Gap of a frustration-free condensate with 3 modes

N bosons with annihilators a, b, c have the Hamiltonian H/N, where H = B₁†B₁ + B₂†B₂ + B₃†B₃ and
B₁ = a² − bc
B₂ = ac − c²
B₃ = b² − c²
Bound the least nonzero level Δ as N → ∞.

All bounds are rounded outwards (lower ones down, upper ones up). The percentage width comes from the printed bounds.

H is a sum of positive terms hᵢⱼ, one for each pair of particles. On monomials in the creation operators it acts by differentiation, and is an integer matrix. Two particles: H = [[2,−1], [−2,1]] on a²,bc; H = [[1,0,−2], [0,2,−2], [−1,−2,4]] on ac,b²,c²; and H = 0 on any other pair. So a pair term has norm at most 5.562.

Upper bounds. A condensate φ on which every B vanishes has zero energy. Move one boson to an eigenvector of the weighted sum of ∇B∇Bᵀ/|φ|². That state is an eigenstate of H/N up to an error of order 1/√N, so each nonzero eigenvalue x is at least Δ. For example, by amplitudes a:b:c,
1:1:1 has [[5,−2,−3], [−2,5,−3], [−3,−3,6]]/3, x(3x − 7)(x − 3) = 0, so Δ ≤ 7/3.

Lower bounds. H² sums products of pair terms that coincide (≥ 0), share one particle (T) or are disjoint (R ≥ 0). If T + tR ≥ κH for n particles and some fixed t, averaging over the n-subsets of N particles gives T + tR(n − 3)/(N − 3) ≥ κH(N − 2)/(n − 2). For large N the left side is at most H², so Δ ≥ κ/(n − 2). For n = 3, κ is the least generalized eigenvalue away from the zero mode. On the class of connected states on which H acts:
a³,a²b,a²c,ab²,abc,ac²,b³,b²c,bc²,c³: H = [[6,0,0,0,−1,0,0,0,0,0], [0,2,0,0,0,0,0,−2,0,0], [0,0,4,0,0,−2,0,0,−2,0], [0,0,0,2,0,−2,0,0,0,0], [−6,0,0,0,2,0,0,0,−2,0], [0,0,−2,−2,0,6,0,0,0,−6], [0,0,0,0,0,0,6,0,−2,0], [0,−2,0,0,0,0,0,4,0,−6], [0,0,−2,0,−1,0,−6,0,6,0], [0,0,0,0,0,−2,0,−2,0,12]], T = [[24,0,0,0,−5,0,0,0,2,0], [0,2,0,0,0,0,0,−6,0,12], [0,0,12,0,2,−10,12,0,−14,12], [0,0,0,0,0,−4,0,0,0,12], [−30,0,4,0,6,0,0,0,−6,0], [0,0,−10,−4,0,28,0,8,4,−78], [0,0,4,0,0,0,24,0,−12,0], [0,−6,0,0,0,8,0,18,0,−60], [6,0,−14,0,−3,4,−36,0,26,0], [0,4,4,4,0,−26,0,−20,0,102]], κ(κ⁸ − 20κ⁷ + 121κ⁶ − 104κ⁵ − 1201κ⁴ + 2800κ³ + 1655κ² − 6836κ + 1728) = 0, κ = −2.720
That proves nothing.

Lower bounds on Δ as n grows. Knabe's version uses only the n-particle gap ε and the pair term's norm, and the other columns are κ/(n − 2):
n | largest matrix | gap ε of H ≥ | Knabe (ε − 5.562)/(n − 2) | t = 0 | t = 1 | t = 100 | seconds
3 | 10 | 0.2999 | none | fails (≈ −2.7) | fails (≈ −2.7) | fails (≈ −2.7) | 0.01
4 | 15 | 1.212 | none | fails (≈ −1.6) | fails (≈ −0.79) | 0.0876 | 0.01
5 | 21 | 2.542 | none | fails (≈ −0.77) | fails (≈ −0.017) | 2.3283 | 0.01
7 | 36 | 6.071 | 0.1018 | fails (≈ −0.14) | 0.748 | 2.3313 | 0.02
10 | 66 | 13.55 | 0.9985 | 0.185 | 1.42 | 2.3322 | 0.03
15 | 136 | 32.25 | 2.05 | 0.367 | 2.275 | 2.33268 | 0.07
25 | 351 | 55.71 | 2.18 | 0.484 | 2.303 | 2.33298 | 0.6

So 2.33298 ≤ Δ ≤ 7/3, a width of 0.015% of the upper bound. A worst state (uncertified) at n = 25, t = 100 has mean composition 34:34:32%, against 33:33:33% (100% in all before rounding) for the best condensate above.